Two qubits with antisymmetric exchange, and one mode with longitudinal coupling

With Pauli matrices X, Y, Z and an untruncated oscillator a, in units of a's quantum,
H = 0.25(Z₁ + Z₂) + 0.5(X₁Z₂ − Z₁X₂) + a†a + 0.4(Z₁ − Z₂)(a + a†).
Bound the ground energy E from below, by sums of squares and by constraints on the ground state's moments.

Bounds are rounded outwards (lower ones down, upper ones up). Gaps and percentages come from the printed numbers, unless stated otherwise.

H is real. A Ritz state with up to 8 quanta gives E ≤ −1.28269110, which is S ≈ 0.165 below the uncoupled level at −1.118. Dropping the square A†A with A = 0.4(Z₁ − Z₂) + a leaves −0.32 + 0.25(Z₁ + Z₂) + 0.5(X₁Z₂ − Z₁X₂) + 0.32Z₁Z₂, so E ≥ −1.4340, a gap of 0.92 S.

Any other squares A†A may be dropped too, if what remains acts on the qubits alone. Letting A combine a, a† and qubit operators of the same symmetry gives −1.2872, closing 97% of that gap. Further terms in A, the best pair first, with the runners-up in brackets:
Z₁Z₂a and Z₁Z₂a†: −1.28363, 99% closed (in their place, the pair with X₁Z₂a would reach about −1.28385 and that with Z₁X₂a −1.28385).
X₁X₂a and X₁X₂a†: −1.28312, 99.7% closed (in their place, the pair with Y₁Y₂a would reach about −1.28312 and that with iY₁a −1.28348).

Pruned and rounded, such a certificate is H = R + Σ Qᵢⱼvᵢ†vⱼ, with Q positive semidefinite and given by its lower triangle:
v = (X₁, iY₁, Z₁, iY₂, Z₂, iY₁Z₂, iZ₁Y₂, a, a†),
Q = [0.006; 0.005, 0.011; −0.013, −0.037, 0.204; 0.006, 0.011, −0.044, 0.015; 0.018, 0.042, −0.214, 0.05, 0.233; −0.018, −0.03, 0.119, −0.035, −0.136, 0.099; −0.017, −0.029, 0.116, −0.034, −0.132, 0.094, 0.093; 0.017, −0.025, 0.317, −0.03, −0.3, 0.082, 0.079, 0.923; −0.017, −0.025, 0.083, −0.03, −0.1, 0.082, 0.079, 0, 0.077].
Expanding reproduces H's terms with oscillators, here up to adjoints:
Z₁a: 0.317 + 0.083 = 0.4
Z₂a: −0.3 − 0.1 = −0.4
a†a: 0.923 + 0.077 = 1
X₁a: 0.017 − 0.017 = 0
iY₁a: 0.025 − 0.025 = 0
iY₂a: 0.03 − 0.03 = 0
iY₁Z₂a: −0.082 + 0.082 = 0
iZ₁Y₂a: −0.079 + 0.079 = 0
What remains is R = −0.738 + 0.074X₁ + 0.328Z₁ − 0.1X₂ + 0.31Z₂ − 0.188X₁X₂ + 0.226X₁Z₂ + 0.012Y₁Y₂ − 0.236Z₁X₂ + 0.392Z₁Z₂, whose lowest eigenvalue gives E ≥ −1.309. This short version closes 83% of the first gap.

Allowing every A that is linear in the oscillator is the same as minimizing ⟨H⟩ over moments of degree 2 with all ⟨A†A⟩ ≥ 0, and gives −1.282762. An eigenstate also has ⟨[H, O]⟩ = 0, which that optimum violates. Of the most violated cases, these four gain most, with shares from unrounded bounds:
[H, Z₁Z₂a²] = 0.8(Z₁a − Z₂a) − i(Y₁a² − Y₂a²) − 2Z₁Z₂a² has the mean 0.0015. Imposed alone, it closes under 1% of what is left.
[H, Z₁a] = −0.4 + 0.4Z₁Z₂ − Z₁a − iY₁Z₂a has the mean 4.6e-4. Imposed alone, it closes under 1% of what is left.
[H, Z₂a] = 0.4 − 0.4Z₁Z₂ − Z₂a + iZ₁Y₂a has the mean −4.6e-4. Imposed alone, it closes under 1% of what is left.
[H, Z₁a²] = −0.8a + 0.8Z₁Z₂a − 2Z₁a² − iY₁Z₂a² has the mean −7.3e-4. Imposed alone, it closes under 1% of what is left.
A ground state has ⟨O†[H, O]⟩ ≥ 0 as well, since O cannot lower its energy. One case limits the fourth moment:
O = a²: ⟨0.8(Z₁a†²a − Z₂a†²a) + 2a†²a²⟩ ≤ 0.

In the table O runs over the products whose commutator fits the degree, and ⟨Oᵢ†[H, Oⱼ]⟩ is a positive matrix.
constraints | moments | lower bound | gap/S | time
degree 2: squares | 51 | −1.282762 | 4.3e-4 | 10 ms
and [H, O] | 51 | −1.282741 | 3.0e-4 | 20 ms
and O†[H, O] | 51 | −1.282741 | 3.0e-4 | 40 ms
degree 4: squares alone | 125 | −1.282762 | 4.3e-4 | 60 ms
and O†[H, O] for O = a² | 125 | −1.2826974 | 3.8e-5 | 40 ms
and [H, O] | 125 | −1.28269138 | 1.7e-6 | 60 ms
and O†[H, O] | 125 | −1.28269112* | 1.2e-7 | 0.2 s
*Proved, but the solver was too inaccurate to tell whether these constraints give more.
Squares of degree 4 alone gain nothing, as their quartic terms cannot cancel. The solver's residuals are bounded with the ground state's ‖aᵏψ‖ ≤ 0.8ᵏ, which follows from taking those powers for O. Maximizing ⟨H⟩ under the last row's constraints gives E ≤ −1.2826911 with no trial state.

With ⟨H⟩ held below the Ritz bound, the sixth row encloses these moments of the equal mixture of ground states:
moment | first row's optimum (uncertified) | proved
⟨Z₁⟩ | −0.295 | [−0.2954, −0.2953]
⟨Z₂⟩ | −0.295 | [−0.2954, −0.2953]
⟨X₁Z₂⟩ | −0.835 | [−0.8350, −0.8349]
⟨Z₁X₂⟩ | 0.835 | [0.8349, 0.8350]
⟨Z₁a⟩ | −0.279 | [−0.2783, −0.2782]
⟨Z₂a⟩ | 0.279 | [0.2782, 0.2783]
⟨a²⟩ | 0.223 | [0.2226, 0.2227]
⟨a†a⟩ | 0.146 | [0.1452, 0.1453]